Charge transfer with four strictly correlated electrons on 9 sites of a triangular lattice

A finite lattice model has four electrons, at most one per site. Along two unit vectors at 60°, the sites are A (1,0), B (0,1), C (1,1), D (2,1), E (0,2), F (1,2), G (2,2), H (0,3), J (1,3):

   A
  B C D
   E F G
    H J

The Coulomb pair energy 60/r is rounded to w = 60, 35, 30, 23, 20 at squared distances r² = 1, 3, 4, 7, 9. For 0 ≤ x ≤ 0.9 the mean occupations are ρ = A 0.5, B 0.9 − x, C 0.4, D x, E x, F 0.3, G 0.9 − x, H 0.4, J 0.6. A plan is a mixture of configurations (lists of occupied sites) with these means, and V(x) is the least mean repulsion of any plan.

The pair energies are
   B  C  D  E  F  G  H  J
A 60 60 35 35 30 23 23 20
B    60 30 60 35 23 30 23
C       60 60 60 35 35 30
D          35 60 60 30 35
E             60 30 60 35
F                60 60 60
G                   35 60
H                      60

Lower bounds. For a potential u on the sites, let c be the least of repulsion minus summed u over the 126 configurations. Averaging over a plan gives V(x) ≥ c + Σ u_i ρ_i(x), a line of slope u_D + u_E − u_B − u_G. Each u below is optimal at the stated x, and a configuration that attains c is in brackets.
1. At x = 0, u = (0, 12, 22, 14, 6, 49, 30, 12, 27) has c = 231 − 91 = 140 (ABFG) and Σuρ = 82.3 − 22x, so V ≥ 222.3 − 22x.
2. At x = 0.9, u = (0, 7, 60, 42, 67, 87, 19, 50, 27) has c = 255 − 196 = 59 (ADEF) and Σuρ = 109.7 + 83x, so V ≥ 168.7 + 83x.
3. Lines 1 and 2 cross at x ≈ 0.51, where u = (0, 13, 60, 35, 45, 80, 28, 32, 30) has c = 195 − 110 = 85 (ADEJ) and Σuρ = 115.7 + 39x, so V ≥ 200.7 + 39x.
4. Lines 1 and 3 cross at x ≈ 0.35, where u = (0, 7.5, 39.5, 15, 19.5, 60, 23, 12.5, 25) has c = 228 − 92.5 = 135.5 (ABFJ) and Σuρ = 81.25 + 4x, so V ≥ 216.75 + 4x.
5. Lines 2 and 3 cross at x ≈ 0.73, where u = (0, 7.5, 60, 29.5, 44.5, 74.5, 17, 31.5, 19) has c = 268 − 166 = 102 (ACFH) and Σuρ = 92.4 + 49.5x, so V ≥ 194.4 + 49.5x.
6. Lines 1 and 4 cross at x ≈ 0.21, where u = (0, 7, 25, 15, 4, 45, 23, 7, 20) has c = 231 − 75 = 156 (ABFG) and Σuρ = 65.3 − 11x, so V ≥ 221.3 − 11x.
7. Lines 3 and 4 cross at x ≈ 0.46, where u = (0, 7.5, 54, 29.5, 34, 74.5, 30.5, 27, 32.5) has c = 260 − 161 = 99 (ACFJ) and Σuρ = 108.45 + 25.5x, so V ≥ 207.45 + 25.5x.
8. Lines 2 and 5 cross at x ≈ 0.77, where u = (0, 7, 60, 30, 55, 75, 7, 38, 15) has c = 268 − 173 = 95 (ACFH) and Σuρ = 83.3 + 71x, so V ≥ 178.3 + 71x.
9. Lines 1 and 6 cross at x ≈ 0.09, where u = (0, 12, 24, 14, 8, 49, 28, 12, 25) has c = 231 − 89 = 142 (ABFG) and Σuρ = 80.1 − 18x, so V ≥ 222.1 − 18x.
10. Lines 4 and 6 cross at x ≈ 0.30, where u = (0, 7, 39, 15, 18, 59, 23, 11, 24) has c = 228 − 90 = 138 (ABFJ) and Σuρ = 79.1 + 3x, so V ≥ 217.1 + 3x.
11. Lines 4 and 7 cross at x ≈ 0.43, where u = (0, 7.5, 47, 22.5, 27, 67.5, 30.5, 20, 32.5) has c = 260 − 147 = 113 (ACFJ) and Σuρ = 100.75 + 11.5x, so V ≥ 213.75 + 11.5x.
12. Lines 5 and 8 cross at x ≈ 0.75, where u = (0, 7, 60, 30, 45, 75, 17, 32, 19) has c = 268 − 167 = 101 (ACFH) and Σuρ = 92.3 + 51x, so V ≥ 193.3 + 51x.
13. Lines 6 and 9 cross at x ≈ 0.11, where u = (0, 7, 24, 14, 3, 44, 23, 7, 20) has c = 231 − 74 = 157 (ABFG) and Σuρ = 64.6 − 13x, so V ≥ 221.6 − 13x.

Upper bounds. At both ends, and wherever the highest line changes, a plan attains it:
x = 0: 0.4 BCGJ + 0.2 ABGH + 0.1 ABFJ + 0.1 ABGJ + 0.1 AFGH + 0.1 BFGH costs 0.4·231 + 0.2·194 + 0.1·228 + 0.1·209 + 0.1·231 + 0.1·243 = 222.3.
Lines 1 and 9, x = 0.2/4 = 0.05: 0.4 BCGJ + 0.2 ABGH + 0.15 ABFJ + 0.1 AFGH + 0.05 AEGJ + 0.05 BDGH + 0.05 BFGH costs 0.4·231 + 0.2·194 + 0.15·228 + 0.1·231 + 0.05·203 + 0.05·208 + 0.05·243 = 221.2.
Lines 9 and 13, x = 0.5/5 = 0.1: 0.3 BCGJ + 0.2 ABFJ + 0.1 ABGH + 0.1 AEGJ + 0.1 AFGH + 0.1 BCGH + 0.1 BDGH costs 0.3·231 + 0.2·228 + 0.1·194 + 0.1·203 + 0.1·231 + 0.1·218 + 0.1·208 = 220.3.
Lines 13 and 6, x = 0.3/2 = 0.15: 0.25 ABFJ + 0.2 BCGJ + 0.15 AEGJ + 0.15 BCGH + 0.15 BDGH + 0.05 ACGH + 0.05 AFGH costs 0.25·228 + 0.2·231 + 0.15·203 + 0.15·218 + 0.15·208 + 0.05·211 + 0.05·231 = 219.65.
Lines 6 and 10, x = 4.2/14 = 0.3: 0.3 BCGH + 0.2 AEGJ + 0.2 BDFJ + 0.1 ABFJ + 0.1 ACGH + 0.1 ADEJ costs 0.3·218 + 0.2·203 + 0.2·243 + 0.1·228 + 0.1·211 + 0.1·195 = 218.
Lines 10 and 4, x = 0.35: 0.35 BCGH + 0.2 ADEJ + 0.15 AEGJ + 0.15 BDFJ + 0.05 ABFJ + 0.05 ACFJ + 0.05 AFGH costs 0.35·218 + 0.2·195 + 0.15·203 + 0.15·243 + 0.05·228 + 0.05·260 + 0.05·231 = 218.15.
Lines 4 and 11, x = 3/7.5 = 0.4: 0.35 BCGH + 0.25 ADEJ + 0.15 BDFJ + 0.1 AEGJ + 0.05 ACFJ + 0.05 AEFJ + 0.05 AFGH costs 0.35·218 + 0.25·195 + 0.15·243 + 0.1·203 + 0.05·260 + 0.05·240 + 0.05·231 = 218.35.
Lines 11 and 7, x = 6.3/14 = 0.45: 0.325 ADEJ + 0.325 BCGH + 0.125 BDFJ + 0.075 AEFJ + 0.075 AFGH + 0.05 CEGJ + 0.025 ACFJ costs 0.325·195 + 0.325·218 + 0.125·243 + 0.075·240 + 0.075·231 + 0.05·250 + 0.025·260 = 218.925.
Lines 7 and 3, x = 6.75/13.5 = 0.5: 0.4 ADEJ + 0.3 BCGH + 0.1 AEFJ + 0.1 BDFJ + 0.1 CFGH costs 0.4·195 + 0.3·218 + 0.1·240 + 0.1·243 + 0.1·285 = 220.2.
Lines 3 and 5, x = 6.3/10.5 = 0.6: 0.4 ADEJ + 0.2 BCGH + 0.1 AEFJ + 0.1 BDFH + 0.1 CDEJ + 0.1 CFGH costs 0.4·195 + 0.2·218 + 0.1·240 + 0.1·245 + 0.1·255 + 0.1·285 = 224.1.
Lines 5 and 12, x = 1.1/1.5 = 11/15: 0.4 ADEJ + 1/6 BDFH + 1/6 CDEJ + 2/15 CEGH + 1/15 ACFH + 1/30 AEFJ + 1/30 CFGH costs 0.4·195 + (1/6)·245 + (1/6)·255 + (2/15)·255 + (1/15)·268 + (1/30)·240 + (1/30)·285 = 230.7.
Lines 12 and 8, x = 15/20 = 0.75: 0.35 ADEJ + 0.2 CDEJ + 0.15 BDFH + 0.15 CEGH + 0.05 ACFH + 0.05 ADFH + 0.05 AEFJ costs 0.35·195 + 0.2·255 + 0.15·245 + 0.15·255 + 0.05·268 + 0.05·238 + 0.05·240 = 231.55.
Lines 8 and 2, x = 9.6/12 = 0.8: 0.3 CDEJ + 0.2 ADEJ + 0.1 ADEH + 0.1 ADFH + 0.1 AEFJ + 0.1 BDFH + 0.1 CEGH costs 0.3·255 + 0.2·195 + 0.1·218 + 0.1·238 + 0.1·240 + 0.1·245 + 0.1·255 = 235.1.
x = 0.9: 0.4 CDEJ + 0.2 ADEH + 0.1 ADEJ + 0.1 ADFH + 0.1 AEFJ + 0.1 DEFH costs 0.4·255 + 0.2·218 + 0.1·195 + 0.1·238 + 0.1·240 + 0.1·305 = 243.4.
Mixing neighbouring plans attains it in between, so V is exact throughout. Its greatest sag below its end-to-end chord is 13.93, and relative to that the largest gap was 68% with 2 lines, 26% with 3, 9.7% with 4 or 5, 4.0% with 6, 2.8% with 7, 1.8% with 8 to 10 and 0.51% with 11 or 12.

At a kink two potentials are optimal, so their difference stops a combination of counts n from fluctuating:
x | slope | in every optimal plan
0.05 | −22 → −18 | n(CE) − n(GJ) = −1
0.1 | −18 → −13 | n(ACD) = 1
0.15 | −13 → −11 | n(CDEF) = 1
0.3 | −11 → 3 | 7n(CEF) + 2n(HJ) = 9
0.35 | 3 → 4 | 3n(EH) + 2n(FJ) + n(BC) = 5
0.4 | 4 → 11.5 | n(AB) = 1
0.45 | 11.5 → 25.5 | n(ABGJ) = 2
0.5 | 25.5 → 39 | 11n(E) + n(C) − n(H) − 11n(A) − 16n(GJ) = −16, and also n(GJ) = 1
0.6 | 39 → 49.5 | 11n(AC) + 10n(EH) − 11n(GJ) = 10, and also n(EH) = 1
11/15 | 49.5 → 51 | n(DEFH) − n(B) = 2
0.75 | 51 → 71 | 5n(E) + 3n(H) − 2n(J) − 5n(G) = 3
0.8 | 71 → 83 | n(ABC) = 1
For any bias b between 51 and 71, V(x) − bx is least at x = 0.75.